Kerr modes with hopping on a star with three arms

The a are boson annihilation operators, with no limit on the numbers n = a†a. Enclose the lowest eigenvalue E₀ of
  (a) H = −4a₁†a₁ + 6a₂†a₂ + 6a₃†a₃ + 6a₄†a₄ + a₁†²a₁² + a₂†²a₂² + a₃†²a₃² + a₄†²a₄² − (4a₂†a₁ + 4a₃†a₁ + 4a₄†a₁ + 3a₁² + h.c.)
  (b) H = 4a₁†a₁ + a₂†a₂ + a₃†a₃ + a₄†a₄ + 2a₁†²a₁² + 2a₂†²a₂² + 2a₃†²a₃² + 2a₄†²a₄² − (3a₂†a₁ + 3a₃†a₁ + 3a₄†a₁ + 3a₁² + 6a₂² + 6a₃² + 6a₄² + h.c.)
  (c) H = −8a₁†a₁ − 8a₂†a₂ − 8a₃†a₃ − 8a₄†a₄ + a₁†²a₁² + 2a₂†²a₂² + 2a₃†²a₃² + 2a₄†²a₄² − (a₂†a₁ + a₃†a₁ + a₄†a₁ + 6a₁² + 3a₂² + 3a₃² + 3a₄² + h.c.)
  (d) H = 4a₁†a₁ + 2a₂†a₂ + 2a₃†a₃ + 2a₄†a₄ + 2a₁†²a₁² + a₂†²a₂² + a₃†²a₃² + a₄†²a₄² − (4a₂†a₁ + 4a₃†a₁ + 4a₄†a₁ + 12a₂² + 12a₃² + 12a₄² + h.c.)

Bounds are rounded outwards (lower ones down, upper ones up). Percentages come from the rounded numbers as printed.

(a) With |A|² = A†A, put each term that changes the n's into a square:
  2|a₁ − 2a₂|² = 2a₁†a₁ + 8a₂†a₂ − (4a₂†a₁ + h.c.)
  2|a₁ − 2a₃|² = 2a₁†a₁ + 8a₃†a₃ − (4a₃†a₁ + h.c.)
  2|a₁ − 2a₄|² = 2a₁†a₁ + 8a₄†a₄ − (4a₄†a₁ + h.c.)
  (3/8)|−8 + a₁²|² = 24 + (3/8)a₁†²a₁² − (3a₁² + h.c.)
Since a†²a² = n(n − 1), what is left is −24 and a function of each whole number n:
  (5/8)n₁(n₁ − 1) − 10n₁ ≥ −45, at n₁ = 8
  n₂(n₂ − 1) − 2n₂ ≥ −2, at n₂ = 1
  n₃(n₃ − 1) − 2n₃ ≥ −2, at n₃ = 1
  n₄(n₄ − 1) − 2n₄ ≥ −2, at n₄ = 1
The squares are nonnegative, so adding all this gives E₀ ≥ −75.

For an upper bound, take coherent states with α = (2.8, 1.2, 1.2, 1.2), which replace each a and a† by its α. Then ⟨H⟩ = −4·7.84 + 6·1.44 + 6·1.44 + 6·1.44 + 61.4656 + 2.0736 + 2.0736 + 2.0736 − 8·3.36 − 8·3.36 − 8·3.36 − 6·7.84 = −65.4336.

Hence −75 ≤ E₀ ≤ −65.4336, a gap of 15% of the trial energy's depth below the vacuum (at 0).

(b) Take
  3|a₁ − a₂|² = 3a₁†a₁ + 3a₂†a₂ − (3a₂†a₁ + h.c.)
  3|a₁ − a₃|² = 3a₁†a₁ + 3a₃†a₃ − (3a₃†a₁ + h.c.)
  3|a₁ − a₄|² = 3a₁†a₁ + 3a₄†a₄ − (3a₄†a₁ + h.c.)
  |−3 + a₁²|² = 9 + a₁†²a₁² − (3a₁² + h.c.)
  (3/7)|−7 + 2a₂²|² = 21 + (12/7)a₂†²a₂² − (6a₂² + h.c.)
  (3/7)|−7 + 2a₃²|² = 21 + (12/7)a₃†²a₃² − (6a₃² + h.c.)
  (3/7)|−7 + 2a₄²|² = 21 + (12/7)a₄†²a₄² − (6a₄² + h.c.)
What is left is −72 and
  n₁(n₁ − 1) − 5n₁ ≥ −9, at n₁ = 3
  (2/7)n₂(n₂ − 1) − 2n₂ ≥ −32/7, at n₂ = 4
  (2/7)n₃(n₃ − 1) − 2n₃ ≥ −32/7, at n₃ = 4
  (2/7)n₄(n₄ − 1) − 2n₄ ≥ −32/7, at n₄ = 4
So E₀ ≥ −663/7 ≥ −94.7143.

For an upper bound, take coherent states with α = (1.8, 1.8, 1.8, 1.8). Then ⟨H⟩ = 4·3.24 + 3.24 + 3.24 + 3.24 + 2·10.4976 + 2·10.4976 + 2·10.4976 + 2·10.4976 − 6·3.24 − 6·3.24 − 6·3.24 − 6·3.24 − 12·3.24 − 12·3.24 − 12·3.24 = −87.7392.

Hence −94.7143 ≤ E₀ ≤ −87.7392, a gap of 7.9% of the trial energy's depth below the vacuum (at 0).

(c) Take
  (1/2)|a₁ − 2a₂|² = (1/2)a₁†a₁ + 2a₂†a₂ − (a₂†a₁ + h.c.)
  (1/2)|a₁ − 2a₃|² = (1/2)a₁†a₁ + 2a₃†a₃ − (a₃†a₁ + h.c.)
  (1/2)|a₁ − 2a₄|² = (1/2)a₁†a₁ + 2a₄†a₄ − (a₄†a₁ + h.c.)
  (6/11)|−11 + a₁²|² = 66 + (6/11)a₁†²a₁² − (6a₁² + h.c.)
  (3/4)|−4 + a₂²|² = 12 + (3/4)a₂†²a₂² − (3a₂² + h.c.)
  (3/4)|−4 + a₃²|² = 12 + (3/4)a₃†²a₃² − (3a₃² + h.c.)
  (3/4)|−4 + a₄²|² = 12 + (3/4)a₄†²a₄² − (3a₄² + h.c.)
What is left is −102 and
  (5/11)n₁(n₁ − 1) − (19/2)n₁ ≥ −109/2, at n₁ = 11
  (5/4)n₂(n₂ − 1) − 10n₂ ≥ −25, at n₂ = 4
  (5/4)n₃(n₃ − 1) − 10n₃ ≥ −25, at n₃ = 4
  (5/4)n₄(n₄ − 1) − 10n₄ ≥ −25, at n₄ = 4
So E₀ ≥ −463/2 = −231.5.

For an upper bound, take coherent states with α = (3.5, 2, 2, 2). Then ⟨H⟩ = −8·12.25 − 8·4 − 8·4 − 8·4 + 150.0625 + 2·16 + 2·16 + 2·16 − 2·7 − 2·7 − 2·7 − 12·12.25 − 6·4 − 6·4 − 6·4 = −208.9375.

Hence −231.5 ≤ E₀ ≤ −208.9375, a gap of 11% of the trial energy's depth below the vacuum (at 0).

(d) Take
  2|2a₁ − a₂|² = 8a₁†a₁ + 2a₂†a₂ − (4a₂†a₁ + h.c.)
  2|2a₁ − a₃|² = 8a₁†a₁ + 2a₃†a₃ − (4a₃†a₁ + h.c.)
  2|2a₁ − a₄|² = 8a₁†a₁ + 2a₄†a₄ − (4a₄†a₁ + h.c.)
  |−12 + a₂²|² = 144 + a₂†²a₂² − (12a₂² + h.c.)
  |−12 + a₃²|² = 144 + a₃†²a₃² − (12a₃² + h.c.)
  |−12 + a₄²|² = 144 + a₄†²a₄² − (12a₄² + h.c.)
What is left is −432 and
  2n₁(n₁ − 1) − 20n₁ ≥ −60, at n₁ = 5
  nothing on site 2
  nothing on site 3
  nothing on site 4
So E₀ ≥ −492.

For an upper bound, take coherent states with α = (2, 3.5, 3.5, 3.5). Then ⟨H⟩ = 4·4 + 2·12.25 + 2·12.25 + 2·12.25 + 2·16 + 150.0625 + 150.0625 + 150.0625 − 8·7 − 8·7 − 8·7 − 24·12.25 − 24·12.25 − 24·12.25 = −478.3125.

Hence −492 ≤ E₀ ≤ −478.3125, a gap of 2.9% of the trial energy's depth below the vacuum (at 0).